Quenched free energy of a disordered gas of trimers on a chain

Rods cover three consecutive sites of an infinite chain without overlapping. A step adds a site, with weight u if a rod starts there or v if it is empty. Steps are independently of type A with (u, v) = (3, 1) or B with (u, v) = (6, 6), with probabilities 2/3 and 1/3. Bound γ = lim ⟨ln Z⟩/N = −βf per step.

Bounds are rounded outwards (lower ones down, upper ones up), and the gaps between them come from the printed numbers.

The state is how many further sites are already covered, 0, 1 or 2. From the old state (row) to the new (column), the transfer matrices are A = [1 0 3; 1 0 0; 0 1 0] and B = [6 0 6; 1 0 0; 0 1 0].

By Jensen, averaging Z itself bounds γ from above: (2/3)A + (1/3)B = [8 0 12; 3 0 0; 0 3 0]/3 has the characteristic polynomial 3λ³ − 8λ² − 12 and top eigenvalue 3.0865, so γ ≤ 1.1271. Multiplying each type's matrix by some c > 0 only adds ⟨ln c⟩ to γ, but can improve this annealed bound (Morita). Annealing shifts the types' frequencies to 0.366 and 0.634, and c = (3, 1) counters that. It gives [12 0 24; 7 0 0; 0 7 0]/3, with eigenvalue 5.4607, and subtracting (2/3) ln 3 leaves γ ≤ 0.9652. Such weights on runs of 2, 3 and 4 steps give 0.96328, 0.96327 and 0.963043. From below, ln Z is convex in the entries' logarithms, so each entry may be replaced by its geometric mean: [1.8171 0 3.7798; 1 0 0; 0 1 0] has eigenvalue 2.4479, and γ ≥ 0.8952.

End the product of matrices with the column e = (4, 2, 1), which doesn't change γ. A step M after the k steps W multiplies Z by a weighted mean of the ratios of WMe's components to We's, whatever came earlier. So the mean logarithms of the least and greatest ratio bound γ.
k = 0: Ae = (7, 4, 2): 7/4 to 2; Be = (30, 4, 2): 2 to 15/2. So (2/3) ln(7/4) + (1/3) ln 2 ≤ γ ≤ (2/3) ln 2 + (1/3) ln(15/2), or 0.604 ≤ γ ≤ 1.134.
k = 1: AAe = (13, 7, 4): 7/4 to 2; ABe = (36, 30, 4): 2 to 15/2; BAe = (54, 7, 4): 7/4 to 2; BBe = (192, 30, 4): 2 to 15/2. So (2/3) ln(7/4) + (1/3) ln 2 ≤ γ ≤ (2/3) ln 2 + (1/3) ln(15/2), or 0.604 ≤ γ ≤ 1.134.
k = 2: AAAe = (25, 13, 7): 7/4 to 25/13; AABe = (48, 36, 30): 48/13 to 15/2; ABAe = (66, 54, 7): 7/4 to 11/6; ABBe = (204, 192, 30): 17/3 to 15/2; BAAe = (102, 13, 7): 7/4 to 17/9; BABe = (240, 36, 30): 40/9 to 15/2; BBAe = (348, 54, 7): 7/4 to 29/16; BBBe = (1176, 192, 30): 49/8 to 15/2. So 0.872 ≤ γ ≤ 1.094.
k = 3: AAAAe = (46, 25, 13): 46/25 to 25/13; AAABe = (138, 48, 36): 48/13 to 138/25; AABAe = (87, 66, 54): 9/5 to 11/6; AABBe = (294, 204, 192): 17/3 to 32/5; ABAAe = (123, 102, 13): 13/7 to 17/9; ABABe = (330, 240, 36): 40/9 to 36/7; ABBAe = (369, 348, 54): 9/5 to 29/16; ABBBe = (1266, 1176, 192): 49/8 to 32/5; BAAAe = (192, 25, 13): 13/7 to 25/13; BAABe = (468, 48, 36): 48/13 to 36/7; BABAe = (438, 66, 54): 9/5 to 11/6; BABBe = (1404, 204, 192): 17/3 to 32/5; BBAAe = (654, 102, 13): 13/7 to 17/9; BBABe = (1620, 240, 36): 40/9 to 36/7; BBBAe = (2130, 348, 54): 9/5 to 29/16; BBBBe = (7236, 1176, 192): 49/8 to 32/5. So 0.903 ≤ γ ≤ 0.999.

Gaps are relative to the plain annealed bound's excess over the last row's midpoint, 0.164.
k | sequences | γ ≥ | γ ≤ | gap | time
3 | 16 | 0.903 | 0.999 | 59% | <0.01 s
4 | 32 | 0.906 | 0.988 | 50% | <0.01 s
5 | 64 | 0.953 | 0.978 | 15% | <0.01 s
6 | 128 | 0.954 | 0.975 | 13% | <0.01 s
7 | 256 | 0.956 | 0.967 | 6.7% | <0.01 s
8 | 512 | 0.9611 | 0.9654 | 2.6% | <0.01 s
10 | 2,048 | 0.9623 | 0.9635 | 0.73% | 0.02 s
12 | 8,192 | 0.96284 | 0.96327 | 0.26% | 0.05 s
14 | 32,768 | 0.96290 | 0.96304 | 0.085% | 0.2 s
16 | 131,072 | 0.962974 | 0.963012 | 0.023% | 0.8 s
18 | 524,288 | 0.9629858 | 0.9629942 | 0.0051% | 3 s

The periodic chain ABA = [9 6 18; 6 6 18; 1 0 3] grows at 0.9090 per step, below γ. Long pure stretches, with eigenvalues 1.8637 and 6.1582, give 1.0210, above γ.